The anatomy of a DQG certificate for KSH with K–S at 5.6 Å, (6e, 8o)

The model geometry is Cs, with these bond lengths in Å: K–S 2.82; S–H 1.35. Angle: H–S–K 96°. From there K–S is set to 5.6 Å, the pieces moving rigidly. H is the Coulomb Hamiltonian of 6 electrons in the 8 natural orbitals of a ¹A′ CASSCF/def2-SVP solution, with 15 inner orbitals (12 a′, 3 a″) kept full. This finite model is defined by its integrals in double precision, and its lower bounds say nothing about the continuum.

Orbitals (Cs labels; main atomic weights; outer means beyond the valence shells):
1 (a″): S 3pπ
2 (a′): on S; S 3p 47%, S 3s 40%
3 (a′): σ(K–S); S 3p 58%, K 4s 41%
4 (a′): σ*(K–S); K 4s 58%, S 3p 42%
5 (a′): partly outer
6 (a″), 7 (a′), 8 (a′): outer S d

The determinant Φ with occupations |22200000⟩ lies at −996.9614 hartree. E is H's lowest singlet eigenvalue, in millihartree (mEh) from there, and −E will be called the correlation energy. Which spin and symmetry blocks of the D, Q and G conditions carry the lower bound, and which squares hold its slack?

Energy bounds are rounded outwards (lower ones down, upper ones up). The gaps and percentages that follow come from the printed numbers, except the channels' shares in Φ and Ψ, which are rounded to add up to 100%.

⟨H⟩ is linear in the one- and two-electron density matrices (the moments), so its minimum under conditions that every state obeys is a lower bound, here certified in interval arithmetic. The minimizing moments are called the optimum. With annihilators a, occupations n = a†a and their total N, ⟨B†B⟩ ≥ 0 for any linear combination B of monomials aa (D), a†a† (Q) or a†a (G). For aaa (T1) or a†aa (T2), the three-electron terms cancel in ⟨B†B + BB†⟩ ≥ 0. T2′ is ⟨B†B + CC†⟩ ≥ 0, where C is of type a†aa and B adds single annihilators to it. The moments are spin-invariant, and obey the sum rules ⟨X(N − 6)⟩ = ⟨XS_z⟩ = 0 for X = 1 or a†a. So the 6 electrons form 6 singlet and 9 triplet pairs, and the 10 holes 15 and 30. The singlet operators are P(p,q) = (a_p↑a_q↓ + a_q↑a_p↓)/√2, P(p,p) = a_p↑a_p↓ and C(p,q) = (a†_p↑a_q↑ + a†_p↓a_q↓)/√2, and the triplets are represented by R(p,q) = a_p↑a_q↑ and M(p,q) = a†_p↑a_q↓. Each condition thus splits into a singlet and a triplet channel, which are matrices with a row for each operator.

Full CI (616 ¹A′ functions) gives a state Ψ with the leading weights |22200000⟩ 0.681, |22020000⟩ 0.292, |20202000⟩ 0.0038, |11201100⟩ 0.0030, |21110010⟩ 0.0024, |20022000⟩ 0.0017 and occupations 1.982, 1.970, 1.396, 0.601, 0.022, 0.012, 0.010, 0.007. Another singlet lies only about 14 mEh higher, so an optimum may resemble a mixture of states more than Ψ. Ψ proves E ≤ −124.071 and is numerically exact, so a lower bound's gap to that is its own slack. DQG gives E ≥ −138.42 in 0.3 s, a gap of 14.349 mEh, or 12% of the correlation energy.

The multipliers found write H − L = Σ w B†B, with L the bound and w ≥ 0 in mEh, up to the sum rules and the spin average. So in Φ the squares add up to −L = 138.42 mEh. These are the largest, with the leading terms of each normalized B (all such details are uncertified).
block | terms of B that annihilate Φ | its other terms | w | ⟨B†B⟩ in Φ | product
D singlet A′ | 0.70 P(3,4) + 0.59 P(4,4) + … | 0.39 P(3,3) + … | 280 | 0.15 | 42.0
G singlet A′ | 0.54 C(2,5) + 0.50 C(1,6) + 0.32 C(3,8) + … | −0.13 C(2,2) + 0.09 C(5,2) + 0.09 C(3,3) + 0.08 C(6,1) + 0.06 C(8,3) + … | 972 | 0.022 | 21.4
G singlet A′ | 0.49 C(3,4) − 0.48 C(4,7) − 0.40 C(3,7) + … | 0.31 C(4,3) + 0.26 C(3,3) − 0.13 C(2,2) − 0.13 C(1,1) + … | 128 | 0.10 | 12.8
G singlet A′ | 0.62 C(2,8) − 0.32 C(5,8) − 0.31 C(3,7) + … | −0.06 C(2,2) − 0.05 C(7,3) + 0.05 C(5,2) + 0.05 C(4,2) + 0.04 C(8,2) + … | 948 | 0.012 | 11.4
That is 63% of the sum.

In Ψ they add up to the gap, and the bound would be exact if every B annihilated Ψ. These are the largest there.
block | terms of B that annihilate Φ | its other terms | w | ⟨B†B⟩ in Ψ | product
G singlet A′ | 0.62 C(2,8) − 0.32 C(5,8) − 0.31 C(3,7) + … | −0.06 C(2,2) − 0.05 C(7,3) + 0.05 C(5,2) + 0.05 C(4,2) + 0.04 C(8,2) + … | 948 | 0.0013 | 1.23
G triplet A′ | 0.55 M(2,7) + 0.41 M(3,8) + 0.36 M(2,5) + … | −0.04 M(5,2) − 0.04 M(6,1) + 0.02 M(4,3) − 0.01 M(7,2) − 0.01 M(8,3) | 544 | 0.0021 | 1.14
G singlet A′ | 0.54 C(2,5) + 0.50 C(1,6) + 0.32 C(3,8) + … | −0.13 C(2,2) + 0.09 C(5,2) + 0.09 C(3,3) + 0.08 C(6,1) + 0.06 C(8,3) + … | 972 | 0.00091 | 0.885
G singlet A″ | 0.66 C(2,6) + 0.56 C(1,7) − 0.36 C(1,5) + … | 0.07 C(7,1) + 0.06 C(6,2) − 0.05 C(5,1) | 767 | 0.00084 | 0.644
That is 27% of the sum.

Each channel's share of those two sums, over all its squares before rounding, and the bound without it:
channel | rows | in Φ | in Ψ | E ≥ without it | factor on the gap
D singlet | 36 | 43% | 22% | −158.4 | ×2.39
D triplet | 28 | < 1% | 21% | −148.8 | ×1.72
Q singlet | 36 | 7% | 5% | −150.4 | ×1.83
Q triplet | 28 | < 1% | < 1% | −138.42 | ×1.00
G singlet | 64 | 44% | 30% | −276.9 | ×10.7
G triplet | 64 | 6% | 22% | −142.46 | ×1.28

Without the G singlet, the optimum violates G, for example on orbitals 1 [S 3pπ], 2 [on S], 5 [partly outer] and 6 [outer S d]. Take B₁ = a†₅↑a₂↑, B₂ = a†₂↓a₅↓ and B₃ = a†₁↑a₆↑.
rounded mean of | Ψ | optimum
B₁†B₁ = n₂↑(1−n₅↑) = n₂↑ − n₂↑n₅↑ | 0.983 | 0.945
B₂†B₂ = (1−n₂↓)n₅↓ = n₅↓ − n₂↓n₅↓ | 0.009 | 0.042
B₃†B₃ = (1−n₁↑)n₆↑ = n₆↑ − n₁↑n₆↑ | 0.005 | 0.029
B₁†B₂ = a†₂↑a₅↑a†₂↓a₅↓ = a†₂↑a†₂↓a₅↓a₅↑ | −0.074 | −0.173
B₁†B₃ = a†₂↑a₅↑a†₁↑a₆↑ = −a†₁↑a†₂↑a₆↑a₅↑ | −0.034 | −0.166
B₂†B₃ = a†₅↓a₂↓a†₁↑a₆↑ = −a†₁↑a†₅↓a₆↑a₂↓ | 0.004 | −0.003
For B = B₁ + 2B₂ + 2B₃, the last column gives ⟨B†B⟩ = 0.945 + 4×0.042 + 4×0.029 − 4×0.173 − 4×0.166 − 8×0.003 = −0.151, against 0.639 in Ψ.

Without the D singlet, the optimum violates D, for example on orbitals 3 [σ(K–S)], 4 [σ*(K–S)] and 7 [outer S d]. Take B₁ = a₃↓a₃↑, B₂ = a₄↓a₄↑ and B₃ = a₇↓a₇↑.
rounded mean of | Ψ | optimum
B₁†B₁ = n₃↑n₃↓ | 0.695 | 0.619
B₂†B₂ = n₄↑n₄↓ | 0.298 | 0.300
B₃†B₃ = n₇↑n₇↓ | 0.002 | 0.004
B₁†B₂ = a†₃↑a†₃↓a₄↓a₄↑ | −0.454 | −0.310
B₁†B₃ = a†₃↑a†₃↓a₇↓a₇↑ | −0.008 | −0.049
B₂†B₃ = a†₄↑a†₄↓a₇↓a₇↑ | 0.005 | −0.024
For B = B₁ + B₂ + 3B₃, the last column gives ⟨B†B⟩ = 0.619 + 0.300 + 9×0.004 − 2×0.310 − 6×0.049 − 6×0.024 = −0.103, against 0.085 in Ψ.

Without the Q singlet, the optimum violates Q, for example on orbitals 1 [S 3pπ], 3 [σ(K–S)] and 4 [σ*(K–S)]. Take B₁ = a†₃↑a†₄↓ and B₂ = a†₁↑a†₁↓.
rounded mean of | Ψ | optimum
B₁†B₁ = (1−n₃↑)(1−n₄↓) = 1 − n₃↑ − n₄↓ + n₃↑n₄↓ | 0.003 | 0.001
B₂†B₂ = (1−n₁↑)(1−n₁↓) = 1 − n₁↑ − n₁↓ + n₁↑n₁↓ | 0.006 | −0.007
B₁†B₂ = a₄↓a₃↑a†₁↑a†₁↓ = a†₁↑a†₁↓a₄↓a₃↑ | 0.000 | 0.103
The last column's −0.007 for B₂ is already impossible, and the cross term makes it worse. For B = B₁ − B₂, ⟨B†B⟩ = 0.001 − 0.007 − 2×0.103 = −0.212, against 0.009 in Ψ.

Without the D triplet, the optimum violates D, for example on orbitals 1 [S 3pπ] and 6 [outer S d]. For B = a₆↑a₁↑, B†B = n₁↑n₆↑ has the mean 0.001 in Ψ, but −0.004 in that optimum.

Without the G triplet, the optimum violates G, for example on orbitals 1 [S 3pπ], 3 [σ(K–S)] and 4 [σ*(K–S)]. Take B₁ = a†₁↑a₁↓, B₂ = a†₄↑a₄↓ and B₃ = a†₃↑a₃↓.
rounded mean of | Ψ | optimum
B₁†B₁ = (1−n₁↑)n₁↓ = n₁↓ − n₁↑n₁↓ | 0.0035 | 0.1000
B₂†B₂ = (1−n₄↑)n₄↓ = n₄↓ − n₄↑n₄↓ | 0.0025 | 0.0497
B₃†B₃ = (1−n₃↑)n₃↓ = n₃↓ − n₃↑n₃↓ | 0.0033 | 0.0343
B₁†B₂ = a†₁↓a₁↑a†₄↑a₄↓ = a†₁↓a†₄↑a₄↓a₁↑ | −0.0001 | −0.0587
B₁†B₃ = a†₁↓a₁↑a†₃↑a₃↓ = a†₁↓a†₃↑a₃↓a₁↑ | −0.0001 | −0.0394
B₂†B₃ = a†₄↓a₄↑a†₃↑a₃↓ = a†₃↑a†₄↓a₄↑a₃↓ | 0.0004 | −0.0001
For B = B₁ + B₂ + B₃, the last column gives ⟨B†B⟩ = 0.1000 + 0.0497 + 0.0343 − 2×0.0587 − 2×0.0394 − 2×0.0001 = −0.0124, against 0.0097 in Ψ.

Dropping a single symmetry block of G gives these lower bounds, and factors on the gap.
symmetry | rows | singlet | triplet
A′ | 40 | −261.5 (×9.58) | −141.82 (×1.24)
A″ | 24 | −154.9 (×2.15) | −138.97 (×1.04)

Adding three-index channels to DQG, one at a time:
added | rows | E ≥ | gap closed | seconds
T1 doublet | 168 | −134.70 | 26% | 0.5
T1 quartet | 56 | −138.15 | 1.9% | 0.3
T2′ doublet | 520 | −124.409 | 98% | 3.3
T2′ quartet | 224 | −131.27 | 50% | 0.6
all four | 968 | −124.385 | 98% | 4.5